The first electron miniband of a GaAs/AlGaAs superlattice with eight layers in 27 nm

At zero in-plane momentum, an electron's envelope u(z) has H = −(d/dz) p (d/dz) + V, with p = (38.1/m) meV nm² for a relative mass m. These model layers repeat without end:

layer | material | d (nm) | V (meV) | m
1 | Al0.3Ga0.7As | 3 | 250 | 0.092
2 | GaAs | 5 | 0 | 0.067
3 | Al0.1Ga0.9As | 1.5 | 85 | 0.075
4 | Al0.3Ga0.7As | 2 | 250 | 0.092
5 | GaAs | 4 | 0 | 0.067
6 | Al0.1Ga0.9As | 2 | 85 | 0.075
7 | Al0.4Ga0.6As | 2.5 | 330 | 0.1
8 | GaAs | 7 | 0 | 0.067

Enclose miniband 1 for all Bloch vectors, in meV.

All bounds are rounded outwards (lower ones down, upper ones up). Widths, gaps and percentages come from the printed bounds.

A free (Neumann) cut lets u jump, so it can only lower the levels. A hard (Dirichlet) one forces u = 0, and can only raise them. Neither leaves any dependence on the Bloch vector. Cutting all eight interfaces leaves boxes with levels V + p(jπ/d)², from j = 0 if free and j = 1 if hard. Here p ≈ 414.1, 568.7, 508.0, 414.1, 568.7, 508.0, 381.0, 568.7 and pπ²/d² ≈ 454.1, 224.5, 2228, 1022, 350.8, 1253, 601.7, 114.5. Rounded outwards, the free levels start 0, 0 and the hard ones 115, 225.

Cutting through the middles of layers 1, 4 and 7 leaves three wells.

between layers | lowest free levels ≥ | lowest hard levels ≤
1 and 4 | 55.69 | 75.67
4 and 7 | 65.14 | 96.69
7 and 1 | 45.35, 176.90 | 59.09, 239.27

Sorted, these put miniband 1 in [45.35, 59.09] and miniband 2 above 55.69, which doesn't separate them.

Each level is certified by a count. A layer's solution with end values u and w gives ⟨H − E⟩ = a(u² + w²) − 2buw, where q = √(|E − V|/p), a = pq cot qd and b = pq/sin qd (hyperbolic if E < V). Adding these forms gives an exact Schur complement, a cyclic matrix in which neighbouring interfaces couple by −b (the last by +b if u is antiperiodic). So the levels below E number Σ ⌊qd/π⌋, over layers with E > V, plus that matrix's negative pivots (Wittrick–Williams).

By Floquet theory the bottom of miniband 1 is the first periodic level. At E = 50.04, with p and q unrounded in the later columns:

layer | E − V | q | qd | a | b
1 | −199.96 | 0.6949 | 2.085 | 296.807 | 72.695
2 | 50.04 | 0.2966 | 1.483 | 14.812 | 169.337
3 | −34.96 | 0.2623 | 0.394 | 355.969 | 330.082
4 | −199.96 | 0.6949 | 1.390 | 325.855 | 152.878
5 | 50.04 | 0.2966 | 1.187 | 68.204 | 181.954
6 | −34.96 | 0.2623 | 0.525 | 276.890 | 242.710
7 | −279.96 | 0.8572 | 2.143 | 335.709 | 77.689
8 | 50.04 | 0.2966 | 2.076 | −93.407 | 192.823

From the interface before layer 1, the diagonal is 203.400, 311.619, 370.781, 681.824, 394.059, 345.094, 612.599, 242.302 and the corner entry −192.823. These rounded entries have pivots 203, 286, 270, 279, 310, 238, 365, 0.11, of the same signs as the exact ones, so the count is 0 + 0 = 0 and the bottom is above 50.04.

The top of miniband 1 is the first antiperiodic level. At E = 50.59:

layer | E − V | q | qd | a | b
1 | −199.41 | 0.6939 | 2.082 | 296.451 | 72.810
2 | 50.59 | 0.2983 | 1.491 | 13.505 | 170.149
3 | −34.41 | 0.2603 | 0.390 | 355.699 | 330.215
4 | −199.41 | 0.6939 | 1.388 | 325.562 | 152.999
5 | 50.59 | 0.2983 | 1.193 | 67.298 | 182.476
6 | −34.41 | 0.2603 | 0.521 | 276.536 | 242.882
7 | −279.41 | 0.8564 | 2.141 | 335.418 | 77.780
8 | 50.59 | 0.2983 | 2.088 | −96.458 | 195.122

From the interface before layer 1, the diagonal is 199.993, 309.956, 369.204, 681.261, 392.860, 343.834, 611.954, 238.960 and the corner entry 195.122. These rounded entries have pivots 200, 283, 267, 273, 307, 235, 361, −0.21, of the same signs as the exact ones, so the count is 0 + 1 = 1 and the top is below 50.59.

Bisecting on the same count gives the levels for each choice of cut:

cut at | bottom ≥ | top ≤ | excess over the last row's width | time
every interface | 0 | 115 | 2.1×10⁴% | –
every barrier | 45.35 | 59.09 | 2449% | 0.3 s
middle of layer 1 only | 48.02 | 55.13 | 1219% | 0.1 s on average
middle of layer 2 only | 50.02 | 51.53 | 180% | –
middle of layer 3 only | 38.7 | 51.1 | 2201% | –
middle of layer 4 only | 49.992 | 50.687 | 29% | –
middle of layer 5 only | 49.965 | 50.587 | 15% | –
middle of layer 6 only | 48.56 | 50.71 | 299% | –
middle of layer 7 only | 47.68 | 53.17 | 919% | –
middle of layer 8 only | 48.1 | 61.4 | 2368% | –
no cut | 50.044 | 50.583 | – | 0.1 s

The free cut in layer 7 loses about 2.4 at the bottom. Adding γu² just after it and subtracting γu² just before it changes nothing in the uncut crystal, but makes the bound 49.258 at γ = 120, 50.040 at γ = 240 and −305.282 at γ = 490 meV nm. These γ are chosen from the uncut crystal's edge state, as about half, once and twice its p(du/dz)/u ≈ 244 there.

With no cut, the bottom is also at most 50.045 and the top at least 50.582, so the width lies in [0.537, 0.539]. Miniband 2 starts in [62.173, 62.174], so the gap above lies in [11.590, 11.592].